Ising model on the fcc lattice, with J₁, J₄ and J₅

The infinite fcc lattice consists of the integer points (x, y, z) with x + y + z even, with metric R² = x² + y² + z². Each site has a spin σ = ±1, and H = Σ J σᵢσⱼ, counting each pair once, with couplings labelled by symmetry class.

class | R² | example | pairs per site
1 | 2 | (0,0,0) to (1,1,0) | 6
4 | 8 | (0,0,0) to (2,2,0) | 6
5 | 10 | (0,0,0) to (3,1,0) | 12

Bound the ground-state energy per site, E₀, for (J₁, J₄, J₅) = (−3, 1, 1), (4, 1, 1), (3, −1, 1) and (4, −1, −2).

With spatial averages C = ⟨σᵢσⱼ⟩, the energy per site is E = 6J₁C₁ + 6J₄C₄ + 12J₅C₅. An inequality that holds in every state of a small cluster can be averaged over all the cluster's symmetry images. That makes it a linear constraint on these moments in any configuration, periodic or not. Below, a, b, c, … are the values on a cluster's sites, in order, and brackets give the classes of their pairs. Each step adds a constraint that the last optimum violates, and minimizes E again. The steps were picked from a wider search, with the final certificate known.

For (−3, 1, 1), E = −18C₁ + 6C₄ + 12C₅. Term by term, E ≥ −36 at the moments (C₁, C₄, C₅) = (1, −1, −1).
On the straight row a (0,0,0), b (1,1,0), c (2,2,0) [ab, bc in class 1; ac in 4], ⟨(a−b+c)²⟩ = 3 − 4C₁ + 2C₄ ≥ 1, as the sum is odd, so L₁ = 1 − 2C₁ + C₄ ≥ 0. It was −2 at the last optimum; now linear programming gives E ≥ −24 at (1, 1, −1).
On the right triangle a (1,−1,0), b (0,0,0), c (3,1,0) [ab in 1; ac in 4; bc in 5], (b+c−a)² ≥ 1 gives L₂ = 1 − C₁ − C₄ + C₅ ≥ 0. It was −2; now E ≥ −20 at (1/3, −1/3, −1).
On (0,0,0), (3,1,0), (1,3,0) [bc in 4; ab, ac in 5], (a+b+c)² ≥ 1 gives L₃ = 1 + C₄ + 2C₅ ≥ 0. It was −4/3; now E ≥ −15 at (1/2, 0, −1/2).
The certificate is E + 15 = (27/4)L₁ + (9/2)L₂ + (15/4)L₃, in which no term is negative. From above, a search of periodic cells suggests σ = −1 only where x + y − z ≡ 0, 2 mod 8 (4-site cell). Per cell 6 of 24, 12 of 24 and 36 of 48 pairs are antiparallel, which matches the optimum, so E₀ = −15.
Relative to the ordering energy (a uniformly random configuration’s energy minus this one’s), 15, the gap went 140%, 60%, 33%, 0, and dropping one constraint reopens it to 60% (L₁), 60% (L₂) or 33% (L₃). For general couplings the multipliers are (6J₄ − 9J₁ − 6J₅)/4 on L₁, (6J₅ − 3J₁ − 6J₄)/2 on L₂ and (3J₁ + 6J₄ + 18J₅)/4 on L₃. Varying J₄ alone, the proof holds for −3/2 ≤ J₄ ≤ 5/2. Below −3/2 the structure is beaten by σ = +1 everywhere, with moments (1, 1, 1).

For (4, 1, 1), E = 24C₁ + 6C₄ + 12C₅. With L₁ to L₃, E ≥ −30 at (−1, −1, 0).
On (0,0,0), (1,1,0), (1,0,1) [all pairs in class 1], (a+b+c)² ≥ 1 gives L₄ = 1 + 3C₁ ≥ 0. It was −2; now E ≥ −14 at (−1/3, −1, 0).
The certificate is E + 14 = 6L₃ + 8L₄. Take σ = −1 only where 2x + z ≡ 0, 1 mod 4 (4-site cell, chalcopyrite-like order). Per cell 16 of 24, 16 of 24 and 32 of 48 pairs are antiparallel, and the moments are (−1/3, −1/3, −1/3), so E₀ = −14.
Relative to the ordering energy, 14, the gap went 114%, 0, and dropping one constraint reopens it to 86% (L₃) or 114% (L₄). The simpler choice of σ = −1 only where y ≡ 0 mod 2 (2-site cell, L1₀ order) has moments (−1/3, 1, −1/3), so the certificate's nonzero term is L₃ = 4/3, and it lies 6·(4/3) = 8 above the lower bound.

For (3, −1, 1), E = 18C₁ − 6C₄ + 12C₅. With L₁ to L₄, E ≥ −56/3 at (−1/3, 5/9, −7/9).
On (0,0,0), (3,1,0), (0,1,1) [ac in 1; ab, bc in 5], (a+b+c)² ≥ 1 gives L₅ = 1 + C₁ + 2C₅ ≥ 0. It was −8/9; now E ≥ −16 at (−1/3, 1, −1/3).
The certificate is E + 16 = 4L₄ + 6L₅ + 6(1 − C₄). Take σ = −1 only where y ≡ 0 mod 2 (2-site cell, L1₀ order). Per cell 8 of 12, 0 of 12 and 16 of 24 pairs are antiparallel, which matches the optimum, so E₀ = −16.
Relative to the ordering energy, 16, the gap went 17%, 0, and dropping one constraint reopens it to 50% (L₄) or 17% (L₅). For general couplings the multipliers are 2J₁ − 2J₅ on L₄, 6J₅ on L₅ and −6J₄ on (1 − C₄). Varying J₅ alone, the proof holds for 0 ≤ J₅ ≤ 3.

For (4, −1, −2), E = 24C₁ − 6C₄ − 24C₅. With L₁ to L₅, E ≥ −38 at (−1/3, 1, 1).
On the sites of L₅, (a−b+c)² ≥ 1 gives L₆ = 1 + C₁ − 2C₅ ≥ 0. It was −4/3; now E ≥ −22 at (−1/3, 1, 1/3).
On the sites of L₂, (a+b−c)² ≥ 1 gives L₇ = 1 + C₁ − C₄ − C₅ ≥ 0. It was −2/3; now E ≥ −18 at (−1/3, 1/3, 1/3).
On a (1,0,−1), b (0,1,−1), c (1,−1,0), d (2,0,0), e (−1,1,0), f (0,2,0), g (0,−1,1), k (−1,0,1), l (2,1,1), m (1,2,1), o (0,0,2), p (1,1,2), add these lines, whose means follow the arrows:
  4(ab + cg + dl + ek + fm + op) + ac + ad + be + bf + cd + ef + gk + go + ko + lm + lp + mp → 36C₁
  −(ak + am + bg + bl + ce + cp + df + do + ep + fo + gl + km) → −12C₄
  −4(ao + ap + bo + bp + cf + cm + de + dk + el + fg + gm + kl) → −48C₅
Over 2¹² states the least sum is −24, so L₈ = 2 + 3C₁ − C₄ − 4C₅ ≥ 0. It was −2/3; now E ≥ −14 at (−1/3, 5/9, 1/9).
On a (0,−1,−1), b (−1,0,−1), c (1,0,−1), d (0,1,−1), e (−1,−1,0), f (1,−1,0), g (0,0,0), k (2,0,0), l (−1,1,0), m (0,2,0), o (0,−1,1), p (−1,0,1), r (2,1,1), s (1,2,1), t (0,0,2), u (1,1,2), add:
  4(rs + ru + su) + 3(cd + cf + cg + dg + dl + fg + fo + gl + go + gp + lp + op) + 2(ag + bg + eg + kr + ms + tu) + ab + ac + ae + af + bd + be + bl + eo + ep − 2(ck + dm + fk + lm + ot + pt) → 57C₁
  3(cp + do + fl) + km + kt + mt − 3(cs + dr + fu + lu + or + ps) → −6C₄
  −(am + at + bk + bt + ek + em) − 2(ct + dt + fm + kl + kp + mo) − 3(cu + du + fs + lr + os + pr) → −36C₅
  ad + ao + bc + bp + ef + el − 2(gk + gm + gt) → 0, in a further class 2, with R² = 4
  3(cl + co + df + dp + fp + lo) + 2(ks + ku + mr + mu + rt + st) + al + ap + bf + bo + ce + de − 2(cm + dk + ft + gr + gs + gu + ko + lt + mp) − 3(cr + ds + fr + ls + ou + pu) → 0, in a further class 3, with R² = 6
Over 2¹⁶ states the least sum is −21, so L₉ = 7 + 19C₁ − 2C₄ − 12C₅ ≥ 0. It was −16/9; now E ≥ −402/31 at (−5/31, 19/31, 7/31).
On a cluster of 18 sites, optimized weights (not listed), checked on all 2¹⁸ states, give L₁₀ = 124 + 240C₁ − 87C₄ − 213C₅ ≥ 0. It was −500/31; now E ≥ −7094/557 at (−205/1671, 379/1671, 587/1671).
The certificate is E + 7094/557 = (2106/557)L₈ + (270/557)L₉ + (8/557)L₁₀. Take σ = −1 only at (0,1,−3), (0,0,−2), (2,0,−2), (0,2,−2), (0,0,0), (2,0,0), (1,1,0), (0,2,0), (2,1,1), (1,2,1), (1,0,3), (0,1,3), (2,1,3), (1,2,3), (1,0,5), (0,0,6), with periods (2,2,0), (−1,3,0), (1,1,8) (32-site cell). Per cell 108 of 192, 72 of 192 and 136 of 384 pairs are antiparallel, and the moments are (−1/8, 1/4, 7/24), so −7094/557 ≤ E₀ ≤ −23/2. The gap, (2106/557)·(5/24) + (270/557)·(5/8) + (8/557)·(81/8) = 1377/1114, comes from L₈ = 5/24, L₉ = 5/8 and L₁₀ = 81/8. The search did not close it.
Relative to the ordering energy, 23/2, the gap went 230%, 91%, 57%, 22%, 13%, 11%, and dropping one constraint widens it to 16% (L₈), 22% (L₉) or 13% (L₁₀). The simpler choice of σ = +1 only where z ≡ 0 mod 3 (3-site cell) has moments (1/9, 1/9, 5/9), so the certificate's nonzero terms are L₉ = 20/9 and L₁₀ = 68/3, and it lies (270/557)·(20/9) + (8/557)·(68/3) = 2344/1671 above the lower bound.

The searches whose results were kept took 5 s.